Two strictly correlated electrons in a nanocrystal of 8 cubes

In continuous space, the density ρ is constant on unit cubes, listed with their lowest corners: A (1,0,0) 0.05, B (1,0,1) 0.1, C (1,0,2) 0.15, D (2,0,2) 0.15, E (2,1,2) 0.3, F (0,2,2) 0.35, G (1,2,2) 0.4, H (2,2,2) 0.5. Pairs at distance d repel with w = 1/d. V is the least mean repulsion of any plan, a joint distribution of the 2 positions with density ρ.

Bounds on V are rounded outwards (lower ones down, upper ones up). Gaps come from the printed numbers.

With ∫rρ = (3.6, 3.8, 4.8) and ∫r²ρ = 28.50, the mean d² of a pair is at most 2(28.50 − 50.44/2) = 6.56, which would need a fixed centre of mass. As w is falling and convex in d², V ≥ 0.390.

A plan on cell centres becomes a continuous one, with the same distances, when all particles slide together across their cells. This one gives V ≤ 0.504:
probability | cells | d² | repulsion, rounded
0.05 | AG | 8 | 0.354
0.1 | BH | 6 | 0.408
0.15 | CH | 5 | 0.447
0.15 | DG | 5 | 0.447
0.1 | EF | 5 | 0.447
0.2 | EG | 2 | 0.707
0.25 | FH | 4 | 0.500

For a lower bound, take any plan and round each coordinate up or down at random, independently and without bias, to a mesh of spacing h. That adds a variance of h²/6 on average, so if w″ ≤ κ the repulsion rises by at most κh²/6 for each pair and axis, or κh²/2 in all. Lowering 1/d to (3c² − d²)/(2c³) for d < c makes κ = 2/c³. Whatever the plan, each cell's weight goes equally to its corners, giving node occupations m. So for any potential u on the nodes, the rounded plan costs at least the mesh bound, Σmu + min(repulsion − Σu), minimized over all their configurations. For h = 1 and c = 2.5, with an optimal u rounded:
y = 0, z = 0, x = 1, 2: m = 0.00625, 0.00625; u = 0, 0.01
y = 1, z = 0, x = 1, 2: m = 0.00625, 0.00625; u = 0.034, 0.049
y = 0, z = 1, x = 1, 2: m = 0.01875, 0.01875; u = 0.066, 0.076
y = 1, z = 1, x = 1, 2: m = 0.01875, 0.01875; u = 0.132, 0.152
y = 0, z = 2, x = 1, 2, 3: m = 0.03125, 0.05, 0.01875; u = 0.1, 0.115, 0.093
y = 1, z = 2, x = 1, 2, 3: m = 0.03125, 0.0875, 0.05625; u = 0.177, 0.239, 0.164
y = 2, z = 2, x = 0, 1, 2, 3: m = 0.04375, 0.09375, 0.15, 0.1; u = 0.128, 0.251, 0.301, 0.207
y = 3, z = 2, x = 0, 1, 2, 3: m = 0.04375, 0.09375, 0.1125, 0.0625; u = 0.111, 0.185, 0.217, 0.175
y = 0, z = 3, x = 1, 2, 3: m = 0.01875, 0.0375, 0.01875; u = 0.086, 0.1, 0.083
y = 1, z = 3, x = 1, 2, 3: m = 0.01875, 0.075, 0.05625; u = 0.16, 0.224, 0.149
y = 2, z = 3, x = 0, 1, 2, 3: m = 0.04375, 0.09375, 0.15, 0.1; u = 0.111, 0.235, 0.269, 0.19
y = 3, z = 3, x = 0, 1, 2, 3: m = 0.04375, 0.09375, 0.1125, 0.0625; u = 0.096, 0.171, 0.203, 0.158
Rounded down, Σmu is 0.3816 and the minimum is −0.002, with particles at (2, 1, 2) and (1, 3, 3).

Finer meshes, with upper bounds from sliding plans across cells of side h (the best of which stands for V in gap/V), give
h | nodes | c | mesh bound | κh²/2, rounded up | V ≥ | V ≤ | gap/V | time
1 | 36 | 2.5 | 0.379 | 0.064 | 0.315 | 0.504 | 43% | 0.02 s
1/2 | 153 | 2.3 | 0.413 | 0.021 | 0.392 | 0.452 | 14% | 0.04 s
1/3 | 400 | 2.2 | 0.4229 | 0.0105 | 0.4124 | 0.4420 | 6.7% | 0.2 s
1/4 | 825 | 2.1 | 0.4277 | 0.0068 | 0.4209 | 0.4386 | 4.0% | 0.9 s

Averages over the finest plan (uncertified):
one electron in | its partner's position | distance
A, around (1.5, 0.5, 0.5) | (1.9, 2.1, 2.7) | 2.8
B, around (1.5, 0.5, 1.5) | (2.2, 2.5, 2.8) | 2.6
C, around (1.5, 0.5, 2.5) | (2.4, 2.7, 2.4) | 2.5
D, around (2.5, 0.5, 2.5) | (1.7, 2.5, 2.4) | 2.3
E, around (2.5, 1.5, 2.5) | (0.9, 2.7, 2.5) | 2.1
F, around (0.5, 2.5, 2.5) | (2.5, 2.0, 2.5) | 2.3
G, around (1.5, 2.5, 2.5) | (2.5, 1.1, 2.3) | 2.2
H, around (2.5, 2.5, 2.5) | (1.0, 1.4, 2.3) | 2.4